Ground state of 24 particles with the Riesz repulsion 1/r² in a 3D harmonic trap

24 identical classical particles move in 3 dimensions, each with the energy U = ρ²/2 at distance ρ from the centre. Each of the 276 pairs adds v = 1/r², with r the straight-line distance. Enclose the lowest energy E₀ over all configurations.

Bounds are rounded outwards (lower ones down, upper ones up). Gaps come from the printed bounds.

The tangent in r² at r = 2.64 gives v ≥ 0.28696 − 0.020587r² (rounded outwards). As Σ_pairs r² ≤ 24 Σρ², each particle is left with U − 0.494088ρ² ≥ 0, and E₀ ≥ 79.2.

The best of 600 numerical descents (point group C2v), with its particles grouped by ρ, and with distances and energies from the unrounded positions:
particles | ρ | nearest r | ΣU | Σv within
3 | 0.78 to 0.84 | 1.416 | 1.015 | 1.480
21 | 2 to 2.27 | 1.49 to 1.65 | 47.861 | 33.038
Pairs between rows add 14.358. The total, verified and rounded up, gives E₀ ≤ 97.76.

Let K(x, x′) = Σ_m K_m(ρ, ρ′) P_m(cos γ), with Legendre polynomials of the angle γ at the centre. If each K_m is a positive semidefinite form in a few functions of ρ, then Σ_ij K, with i = j included, is a sum of squares. Subtracting it and sharing the one-body terms among the pairs gives E₀ ≥ 276 min [v − 2K(x, x′) + W(x) + W(x′)] with W = [U − K(x, x)]/23. With functions adapted to the trial configuration above, a semidefinite program picks K at sampled positions, and the minimum is then bounded rigorously on small cells, and far out by the growth of U. Its dual, the relaxed optimum, is a pair distribution that no configuration need have. The table gives its (uncertified) particle count and mean ρ in zones cut midway between the rows above. Gaps are relative to 24a|v′(a)| = 19.0, with a = 1.59 the median nearest distance.
functions for m = 0, 1, … | relaxed optimum | lower bound | gap | seconds
3 1 1 1 | 1.75 at 0.93, 22.25 at 1.83 | 86.9 | 57% | 4.1
4 2 2 1 1 1 | 0.8 at 0.54, 23.2 at 1.97 | 94.57 | 17% | 4.6
5 3 3 2 2 1 1 | 3.37 at 0.97, 20.63 at 2.11 | 97.20 | 2.9% | 6.4
6 4 3 3 3 2 2 1 1 1 | 3 at 0.83, 21 at 2.13 | 97.54 | 1.2% | 10
6 5 4 4 3 3 2 2 2 1 1 1 1 | 2.88 at 0.81, 21.12 at 2.13 | 97.56 | 1.1% | 6.7

A harmonic costs nothing on a thin shell where its own sum vanishes. On the trial's largest row, the unrounded angles give Σ_ij P_m(cos γ) = 0.003, 0.06, 0.13, 0.28, 0.51, 0.41, 10.87, 103.18, 17.2, 19.29, 3.02, 4.64 for m = 1 to 12. Of the best kernel's gap of 0.20 (with shares from unrounded values), 34% is the trial's Σ_ij K, led by m = 7 (14%), m = 5 (6%), m = 4 (5%) and m = 10 (4%). Passing from sampled positions to whole cells loses 13%, and the rest is pairs above the minimum.

The number n of particles with ρ < 1.4375 is 3 in the trial and 2.88 in the best kernel's relaxed optimum. Once n is fixed, pairs with two, one or no particles there can have separate minima. For n = 3 a new kernel gives 3 × 0.35737 + 63 × 0.35377 + 210 × 0.35344 ≥ 97.58. One more kernel is made for n = 0 to 2 together and one for n = 4 to 24 together (24 s in all), and each n takes the best bound from any kernel, the earlier ones included:
n | E, at least
0 | 97.81
1 | 97.73
2 | 97.62
3 | 97.58
4 | 97.62
5 | 97.70
6 to 24 | 97.78
Bounds above 97.76 rule out all but n = 1 to 5 for a ground state. In all, 97.58 ≤ E₀ ≤ 97.76, a gap of 0.95% against the tangent's 98%.